Freezing one spin at a time: a lower bound for a truncated tetrahedron in the attractive Hubbard model

The 12 sites have one orbital each, and the 18 bonds are 1–2–…–12, 1–3, 1–10, 2–7, 4–12, 5–12, 6–8 and 9–11. The Hamiltonian is H = −t Σ hᵢⱼ + U Σ nᵢ↑nᵢ↓, where hᵢⱼ = Σσ (c†ᵢσ cⱼσ + h.c.) hops along a bond. Here t = −1 and U = −2, so energies are in units of |t|.

We bound E₀, the lowest energy of this finite lattice model with 10 electrons, from below using only 12×12 matrices.

Bounds are rounded outwards (lower ones down, upper ones up, after a tiny safety margin that can shift even round values), unless marked “about”. Percentages come from the printed numbers.

The one-electron levels are −2 (three times), −1 (three times), 0 (twice), 2 (three times) and 3, so 10 free electrons leave an open shell, with four in the three orbitals at −1. Minimizing the one-body part and the interaction separately gives about −26.00. From above, the best determinant found gives −20.481 and a Lanczos vector of spin 0 over 627,264 determinants gives E₀ ≤ −21.330, a correlation energy of 0.849.

Every multiplet has a state with five electrons of each spin. Write H = H↑ + H↓, where H↑ has the up spins' one-body terms and half of the interaction. The down electrons don't move in H↑ (a Falicov–Kimball model), so its minimum is found by freezing them on five sites, lowering those by 1, and filling the lowest five levels. H↓ has the same minimum. There are 792 patterns, in 38 symmetry classes, and all were bounded in interval arithmetic in <0.01 s. These are the lowest eight and the highest two. A bond is cut if just one of its ends holds a frozen electron.

frozen on | equivalent patterns | bonds cut | moving electrons there | energy ≥
{2, 4, 5, 9, 10} | 12 | 11 | 3.19 | −10.8437
{1, 4, 5, 7, 9} | 24 | 13 | 3.22 | −10.8191
{1, 2, 4, 5, 9} | 24 | 11 | 3.16 | −10.7848
{1, 2, 4, 5, 8} | 24 | 11 | 3.15 | −10.7807
{2, 3, 5, 6, 9} | 24 | 11 | 3.02 | −10.7624
{1, 2, 3, 5, 8} | 24 | 9 | 3.04 | −10.7327
{2, 4, 5, 6, 9} | 24 | 11 | 3.05 | −10.7282
{1, 2, 3, 6, 8} | 12 | 7 | 3.01 | −10.7215
{1, 3, 4, 8, 9} | 24 | 9 | 2.79 | −10.4998
{1, 3, 4, 5, 6} | 24 | 7 | 2.80 | −10.4838

With {2, 4, 5, 9, 10} frozen, the filled levels are −2.618, −2.612, −2.303, −1.870 and −1.440, and the next is −1.000. Before rounding, the filled levels add up to the table's first energy, so E₀ ≥ 2×(−10.8437) = −21.6874. That closes 92% of the distance from −26.00 to the upper bound and leaves 42% of the correlation energy. A term Σ wᵢ(nᵢ↑ − nᵢ↓) can be moved from one half to the other, but all sites are equivalent and the bound is concave in w, so that gains nothing. For other U and electron numbers N the same steps give:

U | N | a lowest pattern at w = 0 | bonds cut | E₀ ≥ | E₀ ≤ (determinant)
−4 | 10 | {1, 4, 5, 7, 9} | 13 | −28.732 | −26.178
0.5 | 10 | {2, 4, 5, 9, 10} | 11 | −15.223 | −15.004
2 | 10 | {2, 4, 5, 9, 10} | 11 | −13.324 | −12.113
4 | 10 | {1, 2, 3, 6, 8} | 7 | −11.881 | −9.043
8 | 10 | {1, 2, 3, 6, 8} | 7 | −10.548 | −6.563
16 | 10 | {1, 2, 3, 6, 8} | 7 | −9.568 | −5.425
−2 | 4 | {1, 5} | 6 | −9.483 | −8.929
−2 | 6 | {1, 2, 3} | 3 | −14.212 | −13.499
−2 | 8 | {1, 2, 5, 9} | 10 | −18.151 | −17.037
−2 | 12 | {1, 2, 4, 5, 8, 11} | 14 | −25.011 | −23.999
−2 | 14 | {1, 3, 4, 5, 7, 8, 9} | 11 | −27.224 | −26.291
−2 | 16 | {1, 2, 4, 5, 6, 7, 9, 11} | 12 | −29.258 | −28.666